16 particles with the screened vortex repulsion K₀(2r) in a periodic 2D cell

16 identical classical particles lie in a periodic cell of area 16, which is a square. They and their images interact by v(r) = K₀(2r). Enclose e₀, the least value of the energy per particle e.

Bounds, including those on the frustration, are rounded outwards (lower ones down, upper ones up). Gaps come from the printed bounds.

The edges are 4, 4, and the wave exp(2πik·x) with indices (n₁ n₂) has k² = q/16, where q = n₁² + n₂². Take Ewald's split v = s + w with s = ∫ exp(−τr²) exp(−1/τ) dτ/(2τ) over τ > π, and let a hat denote the Fourier transform. Then e = b + ½ Σ s(r) + ½ Σ m ŵ(k). The first sum is over a particle's partners and images, averaged over particles, and the second over k ≠ 0, with m = |Σ exp(2πik·x)|²/256. The constant is b = [ŵ(0) − w(0)]/2 = 0.355735. Both sums are nonnegative, so e₀ ≥ 0.3557.

A Bravais lattice fits if its reciprocal basis has integer indices with determinant ±16. The best found are:
basis | q | first three r (partners) | ½ Σ s | ½ Σ m ŵ | e, at most
(4 0) (2 4) | 16, 20 | 1 (2), 1.118 (4), 1.803 (4) | 0.007365 | 0.007921 | 0.37103
(4 0) (1 4) | 16, 17 | 1 (2), 1.031 (2), 1.25 (2) | 0.00798 | 0.00860 | 0.37232
(4 0) (0 4) | 16, 16 | 1 (4), 1.414 (4), 2 (4) | 0.00860 | 0.00929 | 0.37363
(3 2) (2 −4) | 13, 20 | 0.901 (2), 1.118 (2), 1.346 (2) | 0.01084 | 0.01179 | 0.37837
None of 304 numerical descents beats the first.

Following Delsarte and Yudin, move a function g(x) = Σ g_k cos(2πk·x)/16 from the first sum to the second. Both stay nonnegative if g lies below s summed over images and g_k ≥ −ŵ(k), and the bound rises by [g₀ − g(0)]/2. Linear programs find g, and Taylor bounds on boxes prove the inequality. Gaps are relative to the 0.0153 between b and the upper bound. Unused waves have g_k = 0, so their ½ Σ m ŵ is dropped, which is listed for the best trial on the same scale. The relaxed (dual) optimum can give an unused wave an impossible m ≤ −0.002, and the first with k² < 5.5 is named.
q up to | waves | lower bound | gap | dropped | violated | seconds
5 | 20 | 0.3593 | 77% | 52% | m(2 2) = −0.63 | 0.1
10 | 36 | 0.36212 | 58% | 52% | m(3 2) = −0.13 | 0.1
17 | 56 | 0.36546 | 36% | 22% | m(5 1) = −0.035 | 0.2
34 | 108 | 0.37019 | 5.5% | under 0.1% | m(6 0) = −0.054 | 0.2
53 | 176 | 0.37046 | 3.7% | under 0.1% | m(8 2) = −0.078 | 0.4
80 | 248 | 0.37046 | 3.7% | under 0.1% | m(9 0) = −0.026 | 0.4
So 0.37046 ≤ e₀ ≤ 0.37103.

Some waves of the best certificate, with m averaged over those related by symmetry (uncertified; 0 means zero within the solvers' tolerance):
indices | number | q | k | ŵ | ŵ + g_k | m, relaxed | m, trial
(1 0) | 4 | 1 | 0.250 | 0.581 | 0.599 | 0 | 0
(1 1) | 4 | 2 | 0.354 | 0.345 | 0.356 | 0 | 0
(2 0) | 4 | 4 | 0.500 | 0.150 | 0.152 | 0 | 0
(2 1) | 8 | 5 | 0.559 | 0.105 | 0.104 | 0 | 0
(2 2) | 4 | 8 | 0.707 | 0.0400 | 0.0343 | 0 | 0
(3 0) | 4 | 9 | 0.750 | 0.0298 | 0.0235 | 0 | 0
(3 1) | 8 | 10 | 0.791 | 0.0224 | 0.0161 | 0 | 0
(3 2) | 8 | 13 | 0.901 | 0.00987 | 0.00404 | 0 | 0
(4 0) | 4 | 16 | 1.000 | 0.00454 | 0 | 0.020 | 0.50
(4 1) | 8 | 17 | 1.031 | 0.00353 | 0 | 0.28 | 0
(3 3) | 4 | 18 | 1.061 | 0.00275 | 0 | 0.31 | 0
(4 2) | 8 | 20 | 1.118 | 0.00169 | 0 | 0.24 | 0.50
(4 3) | 8 | 25 | 1.250 | 0.000514 | 0 | 0.011 | 0
(5 0) | 4 | 25 | 1.250 | 0.000514 | 0 | 0.081 | 0
(5 1) | 8 | 26 | 1.275 | 0.000407 | 0 | 0.035 | 0
Over all waves, and from unrounded values, the trial's ½ Σ (ŵ + g_k) m is under 1% of the gap, and its pairs' s − g is the rest.

The infinite triangular crystal has e = 0.36994. This cell provably frustrates it, by between 0.00052 and 0.0011 per particle.